Testing a 2-RDM bound against second-order perturbation theory: 6 electrons in 6 orbitals of silirane with its C1–C2 bond stretched to 2.30 Å

Silirane (C₂H₆Si, SMILES C1C[SiH2]1, with its heavy atoms numbered from the left), with its C1–C2 bond stretched from 1.53 to 2.30 Å. Bond lengths in Å: C2–Si, C1–Si 1.85; C1–H4 1.08. We keep 6 electrons in 6 localized RHF/6-31G* orbitals, and freeze the other 26. Filled in the mean field: 1 = σ(C1–H4), 2 = σ(C1–Si), 3 = σ(C1–C2–Si). Empty: 4 = σ*(C1–C2), 5 = σ*(C1–Si), 6 = σ*(C1–H4).

H = Σ h_pq E_pq + ½ Σ (pq|rs)(E_pq E_rs − δ_qr E_ps), where E_pq = a_p†a_q + b_p†b_q, and a and b annihilate up and down electrons. Our bounds are for this finite model, defined by these rounded integrals, with h_pq = h_qp, (pq|rs) = (qp|rs) = (rs|pq) and all others zero. Repulsion integrals under 12 were replaced by their mean field. All energies are in millihartree.
h11 = −2829, h22 = −2643, h33 = −2307, h44 = −1986, h55 = −1684, h66 = −1930, h12 = −139, h13 = −79, h14 = −40, h15 = −34, h16 = −286, h23 = −222, h24 = 6, h25 = −340, h26 = −48, h34 = −418, h35 = −60, h45 = −97, h46 = 2, h56 = −60
(11|11) = 698, (11|22) = 400, (11|33) = 340, (11|44) = 366, (11|55) = 323, (11|66) = 644, (22|22) = 598, (22|33) = 375, (22|44) = 374, (22|55) = 449, (22|66) = 407, (33|33) = 462, (33|44) = 435, (33|55) = 339, (33|66) = 335, (44|44) = 468, (44|55) = 328, (44|66) = 362, (55|55) = 412, (55|66) = 328, (66|66) = 647
(12|12) = 19, (13|13) = 15, (14|14) = 22, (15|15) = 12, (16|16) = 155, (23|23) = 30, (24|24) = 30, (25|25) = 88, (26|26) = 23, (34|34) = 137, (35|35) = 19, (45|45) = 19, (46|46) = 17, (56|56) = 14
(11|12) = 17, (11|24) = −25, (11|25) = 91, (11|26) = 31, (11|34) = 119, (11|35) = 21, (11|45) = 26, (22|12) = 21, (22|15) = 17, (22|16) = 93, (22|23) = 43, (22|25) = 87, (22|34) = 109, (22|45) = 21, (33|13) = 17, (33|14) = 20, (33|16) = 58, (33|23) = 31, (33|24) = 29, (33|25) = 36, (33|35) = 17, (44|14) = 12, (44|16) = 74, (44|24) = 16, (44|25) = 60, (44|35) = 31, (55|15) = 13, (55|16) = 70, (55|23) = 40, (55|25) = 34, (55|34) = 61, (55|45) = 19, (66|16) = −15, (66|24) = −22, (66|25) = 97, (66|26) = 22, (66|34) = 118, (66|35) = 23, (66|45) = 28
(12|16) = 13, (12|26) = 16, (13|14) = 18, (13|46) = 13, (14|24) = 12, (14|36) = 12, (14|46) = 17, (16|25) = 38, (16|34) = 41, (23|24) = 21, (23|34) = 15, (23|45) = 14, (24|34) = −23, (25|34) = 52, (25|35) = 21, (25|45) = 14, (26|56) = 14, (34|45) = 35, (36|46) = 12

To see why a bound on the energy E of the lowest singlet is loose, we weaken the correlation. Let F = Σ ε_p n_p, where ε is the diagonal of the Fock matrix, and replace H by F + λ(H − F). Does the bound get the energy right to second order in λ, and which conditions make it do so? The variational 2-RDM (two-electron reduced density matrix) lower bound, or bootstrap, is a semidefinite program. Its unknowns are the one- and two-body moments (expectation values), and it minimizes ⟨H⟩ under conditions that the true state meets. The moments that it finds, the minimizer, need not be those of any state. They can be taken real, and averaged over spin rotations. We start with the sum rules ⟨N⟩ = 6, ⟨E_pq N⟩ = 6⟨E_pq⟩ and ⟨S²⟩ = 0, and with ⟨O†O⟩ ≥ 0 for every O that removes two electrons (the P condition), adds two (Q) or moves one (G). At each step we try further conditions, shortlist them by their results, and from that list keep the cheapest that gains at least half as much as the best, as λ → 0 when we aim at weak coupling and otherwise at λ = 1.

For orbital 1, say, α1 = a1†a1, β1 = b1†b1, α1′ = 1 − α1, n1 = E11, m1 = 2 − n1, S1 is its spin, and z1, s1 and d1 project on zero, single and double occupation. A configuration lists the number of electrons in each orbital. The upper bound comes from a trial state, here the lowest singlet eigenvector, at −9532.970. Its main configurations, with their weights rounded down, are 222000 92.7%, 220200 3.7%, 211200 1.1%, 022002 0.67%, 211110 0.44%, 202020 0.33%. Numbers are computed in floating point unless they are called proved. Proved bounds are rounded outwards. Unproved energies and gains can be off by 1 in their last digit, as we round them so that they add up. Working uses the printed numbers, an expectation value given without working uses the unrounded moments, and a 0 may be a small number rounded.

The ε_p = h_pp + Σ_i [2(pp|ii) − (pi|pi)], summed over filled i, are −685, −544, −460, 175, 419 and 664. The mean-field determinant has ⟨H⟩ = −9468.
Second-order perturbation theory lowers the energy by λ² times the sum over excitations of a squared matrix element divided by the rise in F. That is 137²/1270 ≈ 14.78 for 33→44, 155²/2698 ≈ 8.90 for 11→66, 4·52²/1598 ≈ 6.77 for 23→45, 88²/1926 ≈ 4.02 for 22→55, 4(12² − 12·41 + 41²)/1984 ≈ 2.69 for 13→46, 4·38²/2312 ≈ 2.50 for 12→56, 2·23²/1354 ≈ 0.78 for 23→44, 30²/1438 ≈ 0.63 for 22→44 and 1.44 for the rest, which add up to 42.51.

At λ = 1, ½ and ¼, the lowest singlet's energy less the determinant's, divided by λ², is −64.970, −49.972 and −45.742. The gaps that P, Q and G leave, divided by λ², are 4.672, 3.110 and 2.620. Their limit as λ → 0 comes from another semidefinite program, for the first- and second-order changes in the moments, and is 2.261. It isn't zero, so P, Q and G get even the second-order energy wrong.

Step 1. We aim at weak coupling, and look at λ = ¼, with the lowest eigenvector there as the trial state. We show a few of the moments, rounded, in units of 10⁻⁵. We mostly pick ones that differ a lot from the trial state's, or that a test below depends on.
moment | meaning | trial state | minimizer
d4 | σ*(C1–C2) doubly occupied | 102 | 111
n4 | electrons in σ*(C1–C2) | 241 | 246
m1m3 | holes in σ(C1–H4) times holes in σ(C1–C2–Si) | 9 | 63
m1n4 | holes in σ(C1–H4) times electrons in σ*(C1–C2) | 14 | 65
S1·S4 | spin correlation of σ(C1–H4) and σ*(C1–C2) | 2 | 11
E61² | a pair from σ(C1–H4) to σ*(C1–H4) | −3115 | −3284
E62² | a pair from σ(C1–Si) to σ*(C1–H4) | −481 | −1212
Against the trial state, the minimizer changes the terms of H that move no electrons by +0.168. Among the others, it saves most on moving a pair from σ(C1–H4) to σ*(C1–H4) (−0.066), then a pair from σ(C1–Si) to σ*(C1–H4) (−0.042), then two electrons from σ(C1–H4) and σ(C1–C2–Si) to σ*(C1–C2) and σ*(C1–H4) (−0.040).
With K = n4 + n5 + n6 electrons excited, ⟨K(K − 1)⟩/⟨K⟩ would be 1 for double excitations alone. It is 1.00 in the trial state and 1.56 in the minimizer, whose excitations come in larger bunches.

To leading order, a double excitation's probability is the square of its amplitude, the moment that moves two electrons from given filled to given empty spin orbitals. So the sum of those squares, divided by half the number of excited electrons, should be at most 1 to that order. It is 0.998 in the trial state and 1.102 in the minimizer, which gets more amplitude than it pays for in excited electrons.

To find the numbered tests, we scan thousands of simple inequalities at the minimizer, and pick a few that it breaks, favouring short ones with a large estimated gain.

(1) The spin of σ(C1–C2–Si) can couple to σ*(C1–C2) only while that holds one electron, and S3·S4 is −¾ in a singlet and ¼ in a triplet. So S3·S4 ≥ −¾ s4.
⟨¾ s4 + S3·S4⟩ = ¾(24) + (−23) = −5, which is impossible. The trial state gives 1.1. Mixing in 5/6.1 ≈ 82% of the trial state would repair it, so alone it can close at most that much of the gap.

(2) W = 3 S3·S4 − S1·S4 vanishes unless σ*(C1–C2) has an unpaired electron. If only orbital 3 has one too, W ≥ −9/4, and if only 1 has, W ≥ −¼. If both have, W is ½ in the quartet and −½ ± ½√13 in the doublets. So, rounding down, W ≥ −(19/8) s4.
⟨(19/8) s4 + 3 S3·S4 − S1·S4⟩ = (19/8)(24) + 3(−23) − 11 = −23, which is impossible. The trial state gives 6.

Erdahl's T1 condition is ⟨O†O + OO†⟩ ≥ 0 for any sum O of products of three annihilators. The three-body terms cancel. T2 is like T1, but for products of a creator followed by two annihilators. T2′ extends T2 by letting each of its two squares add its own single annihilators, on any of the same orbitals, to O. Braces limit O to some orbitals. Three sets in braces give the orbitals for each of O's three factors. Doublet or quartet limits O to that spin.
A condition's cost is its number of Lagrange multipliers: one for an equation or inequality, and r(r + 1)/2 for each spin block with r rows, which makes 2034 for P, Q and G.
Several candidates are chosen in advance, with each factor on all the filled or all the empty orbitals. They include two blocks of T2′ that we already expect, together, to get the second order right. To search for good orbitals for another condition, we estimate the gains of many choices at the λ that we look at, solve with up to three of the most promising, and list the best at that λ. Other candidates may just take the orbitals of a numbered test. In all we solve with 18 conditions, and list 12.
condition | cost | gap/λ² at 1 | at ½ | at ¼ | as λ → 0
(1) alone | 1 | 4.672 | 2.998 | 2.472 | 2.113
(2) for every choice of orbitals | 120 | 4.628 | 2.868 | 2.342 | 1.994
quartet T1 | 210 | 4.363 | 2.881 | 2.431 | 2.111
T1 on {1,2,3}{4,5,6}{4,5,6} | 423 | 3.641 | 1.819 | 1.346 | 1.113
T2 on {1,2,3}†{4,5,6}{4,5,6} | 423 | 4.672 | 3.110 | 2.620 | 2.261
T2′ on {1,2,3}†{4,5,6}{4,5,6} | 825 | 2.990 | 1.034 | 0.547 | 0.279
T2′ on {4,5,6}†{1,2,3}{1,2,3} | 825 | 3.339 | 1.230 | 0.595 | 0.237
T1 on {1,2,3,4,6} | 875 | 2.259 | 1.009 | 0.745 | 0.622
T2′ on {1,3,4}†{4,6}{1,3,4} | 981 | 3.667 | 2.060 | 1.631 | 1.399
T2′ on {1,2,3}†{4,5,6}{4,5,6} plus T2′ on {4,5,6}†{1,2,3}{1,2,3} | 1650 | 2.642 | 0.866 | 0.356 | 0.000
T2 on {4,5,6}†{1,2,3}{4,5,6} | 1863 | 3.387 | 1.519 | 1.036 | 0.795
doublet T1 | 2485 | 0.958 | 0.338 | 0.241 | 0.226
The cheapest that gets the second order right, to these digits, is T2′ on {1,2,3}†{4,5,6}{4,5,6} plus T2′ on {4,5,6}†{1,2,3}{1,2,3}. We keep T1 on {1,2,3}{4,5,6}{4,5,6}.

Step 2. We aim at weak coupling, and look at λ = ¼, with the lowest eigenvector there as the trial state. The unit is now 10⁻⁶.
moment | meaning | trial state | minimizer
d6 | σ*(C1–H4) doubly occupied | 249 | 274
m1n4 | holes in σ(C1–H4) times electrons in σ*(C1–C2) | 143 | 413
n4n6 | electrons in σ*(C1–C2) times electrons in σ*(C1–H4) | 88 | 416
S4·S6 | spin correlation of σ*(C1–C2) and σ*(C1–H4) | −29 | −57
E41E63 | electrons from σ(C1–H4) to σ*(C1–C2) and from σ(C1–C2–Si) to σ*(C1–H4) | 3275 | −1786
⟨K(K − 1)⟩/⟨K⟩ is 1.30, against 1.00 in the trial state.

The ratio of squared amplitudes to excited pairs is now 1.032.

(3) The spin of σ*(C1–H4) can't pair fully with σ(C1–H4) and σ*(C1–C2) at once. They have spin j ≤ 1, and its product with a spin ½ is at least −(j + 1)/2. So S6·(S1 + S4) ≥ −s6.
⟨s6 + S1·S6 + S4·S6⟩ = 131 + (−101) + (−57) = −27, which is impossible. The trial state gives 20.2.

(4) An odd number of electrons in σ*(C1–C2) leaves a net spin. With Y = n4 − 1 and T = 2 S1 + S4 + 2 S6, Y + 2Tz is odd, so its square is at least 1, and averaging over rotations gives 3Y² + 4T² ≥ 3.
⟨Y²⟩ = ⟨1 − n4 + 2 d4⟩ = 1000000 − 2505 + 2(1084) = 999663
⟨T²⟩ = ⟨3 s1 + ¾ s4 + 3 s6 + 4 S1·S4 + 8 S1·S6 + 4 S4·S6⟩ = 3(148) + ¾(336) + 3(131) + 4(32) + 8(−101) + 4(−57) = 181
⟨3Y² + 4T² − 3⟩ = 3(999663) + 4(181) − 3000000 = −287, which is impossible. The trial state gives 258.

We can ask that a few orbitals have a positive reduced density matrix, with only the electron numbers and spins that the other orbitals can complete. Its higher moments are new unknowns, shared with any other condition on those orbitals.
We solve with 11 conditions, and list 8.
condition | cost | gap/λ² at 1 | at ½ | at ¼ | as λ → 0
density matrix of {1,4,6} | 105 | 3.278 | 1.437 | 1.020 | 0.837
quartet T1 | 210 | 3.375 | 1.769 | 1.332 | 1.110
density matrices of {1,2,6}, {1,3,6}, {1,4,6} and {3,4,6} | 420 | 2.893 | 1.230 | 0.867 | 0.708
T1 on {1,2,6}{3,4,6}{1,2,3,4} | 721 | 2.368 | 0.969 | 0.707 | 0.630
T2′ on {1,2,3}†{4,5,6}{4,5,6} | 825 | 2.701 | 0.887 | 0.466 | 0.263
T2′ on {1,2,3}†{4,5,6}{4,5,6} plus T2′ on {4,5,6}†{1,2,3}{1,2,3} | 1650 | 2.401 | 0.719 | 0.287 | 0.000
T2′ on {1,2,4,6}†{4,6}{1,3,6} | 1695 | 2.808 | 1.083 | 0.720 | 0.583
T2 on {1,2,3}†{1,2,3}{4,5,6} | 1863 | 3.025 | 1.044 | 0.625 | 0.452
The cheapest that gets the second order right, to these digits, is T2′ on {1,2,3}†{4,5,6}{4,5,6} plus T2′ on {4,5,6}†{1,2,3}{1,2,3}. We keep T2′ on {1,2,3}†{4,5,6}{4,5,6}.

Step 3. We aim at full strength, and look at λ = 1. The unit is now 10⁻⁵.
moment | meaning | trial state | minimizer
m1n4 | holes in σ(C1–H4) times electrons in σ*(C1–C2) | 483 | 1972
m1n6 | holes in σ(C1–H4) times electrons in σ*(C1–H4) | 3201 | 3557
n4n6 | electrons in σ*(C1–C2) times electrons in σ*(C1–H4) | 370 | 1794
E21² | a pair from σ(C1–H4) to σ(C1–Si) | 311 | 708
E52E43 | electrons from σ(C1–Si) to σ*(C1–Si) and from σ(C1–C2–Si) to σ*(C1–C2) | −13195 | −14164
Against the trial state, the minimizer changes the terms of H that move no electrons by +4.82. Among the others, it saves most on moving two electrons from σ(C1–Si) and σ(C1–C2–Si) to σ*(C1–C2) and σ*(C1–Si) (−1.01), then two electrons from σ(C1–H4) and σ(C1–C2–Si) to σ*(C1–C2) and σ*(C1–H4) (−0.79), then a pair from σ(C1–Si) to σ*(C1–Si) (−0.66).
⟨K(K − 1)⟩/⟨K⟩ is 1.41, against 1.04 in the trial state.

(5) This tests the amplitude for moving a pair from σ(C1–H4) to σ(C1–Si) with the T1 operators u = a1b1a6 and v = a2b2a6, writing (u,v) for ⟨u†v + vu†⟩.
(u,u) = ⟨α1β1α6 + α1′β1′α6′⟩ = ⟨½ n6 + z1 − ½ m1n6⟩ = ½(1868) + 837 − ½(3557) = −7.5, which is already impossible
(v,v) = ⟨α2β2α6 + α2′β2′α6′⟩ = ⟨½ n6 + z2 − ½ m2n6⟩ = ½(1868) + 717 − ½(1009) = 1146.5
(u,v) = ⟨a2†b2†b1a1⟩ = ⟨½ E21²⟩ = ½(708) = 354
For O = 4u − v, (O,O) = 16(−7.5) + 1146.5 − 8(354) = −1805.5, which is impossible. The trial state gives 497.

(6) X = m1 − n6, or 2 less the electrons in σ(C1–H4) and σ*(C1–H4), takes integer values, so X² ≥ X.
⟨X⟩ = ⟨m1 − n6⟩ = 2052 − 1868 = 184
⟨X²⟩ = ⟨m1 + n6 + 2 z1 + 2 d6 − 2 m1n6⟩ = 2052 + 1868 + 2(837) + 2(827) − 2(3557) = 134
⟨½X(X − 1)⟩ = ½(134) − ½(184) = −25, which is impossible. The trial state gives 54.

Three-positivity is ⟨O†O⟩ ≥ 0 for every O with terms of degree one and three, with the three-body moments as new unknowns.
We solve with 9 conditions, and list 7.
condition | cost | gap/λ² at 1 | at ½ | at ¼ | as λ → 0
density matrix of {1,6} | 15 | 2.690 | 0.887 | 0.454 | 0.207
T1 on {1,2,6} | 37 | 2.544 | 0.819 | 0.428 | 0.246
T2′ on {4,5,6}†{1,2,3}{1,2,3} | 825 | 2.401 | 0.719 | 0.287 | 0.000
three-positivity on {1,2,6} | 1094 | 2.381 | 0.716 | 0.334 | 0.127
T2 on {4,5,6}†{1,2,3}{4,5,6} | 1863 | 2.426 | 0.743 | 0.345 | 0.131
doublet T1 | 2485 | 0.844 | 0.247 | 0.146 | 0.109
T2 on {1,2,3,4,6}†{1,3,4}{3,4,6} | 2950 | 2.037 | 0.598 | 0.284 | 0.137
The cheapest that gets the second order right, to these digits, is T2′ on {4,5,6}†{1,2,3}{1,2,3}. We keep doublet T1.

Step 4. We aim at full strength, and look at λ = 1. The unit is now 10⁻⁴.
moment | meaning | trial state | minimizer
m1m2 | holes in σ(C1–H4) times holes in σ(C1–Si) | 21 | 39
m1n4 | holes in σ(C1–H4) times electrons in σ*(C1–C2) | 48 | 74
n4n6 | electrons in σ*(C1–C2) times electrons in σ*(C1–H4) | 37 | 60
E43² | a pair from σ(C1–C2–Si) to σ*(C1–C2) | −3789 | −3817
E61E43 | electrons from σ(C1–H4) to σ*(C1–H4) and from σ(C1–C2–Si) to σ*(C1–C2) | −571 | −628
Against the trial state, the minimizer changes the terms of H that move no electrons by +1.95. Among the others, it saves most on moving two electrons from σ(C1–H4) and σ(C1–C2–Si) to σ*(C1–C2) and σ*(C1–H4) (−0.47), then a pair from σ(C1–C2–Si) to σ*(C1–C2) (−0.39), then a pair from σ(C1–Si) to σ*(C1–Si) (−0.35).

We solve with 8 conditions, and list 5.
condition | cost | gap/λ² at 1 | at ½ | at ¼ | as λ → 0
quartet T1 | 210 | 0.819 | 0.245 | 0.146 | 0.109
density matrix of {2,3,4,5} | 860 | 0.711 | 0.185 | 0.091 | 0.064
T2 on {1,2,3}†{1,2,3}{4,5,6} | 1863 | 0.844 | 0.231 | 0.118 | 0.082
T2 on {4,5,6}†{1,2,3}{4,5,6} | 1863 | 0.844 | 0.214 | 0.090 | 0.044
T2 on {2,3,4,5} | 2380 | 0.812 | 0.217 | 0.109 | 0.079
The tightest as λ → 0 is T2 on {4,5,6}†{1,2,3}{4,5,6}, but at λ = 1 it is the density matrix of {2,3,4,5}. We keep the density matrix of {2,3,4,5}.

At λ = 1 the gap is now 0.711, and the error in the second-order energy has gone from 2.261 to 0.064. Leaving out each addition in turn would lose 0.000, 0.124, 1.374 and 0.133 at λ = 1. For comparison, P, Q and G would leave 0.927 with all of T1 at a cost of 2695, or 0.080 with all of T2′ at a cost of 30201.

For the conditions that we kept, the Lagrange multipliers write H as a constant plus terms with nonnegative expectation values (a sum-of-squares certificate, too long to print). Rounding them and the trial state, checking in exact arithmetic and rounding the result outwards proves −9533.682 ≤ E ≤ −9532.970.
Evaluating the certificate in the trial state shows where the remaining gap is, rounded so as to add up: 0.018 in P, 0.051 in Q, 0.250 in G, 0.055 in T2′ on {1,2,3}†{4,5,6}{4,5,6}, 0.232 in doublet T1 and 0.105 in the density matrix of {2,3,4,5}. The other condition has under 0.001.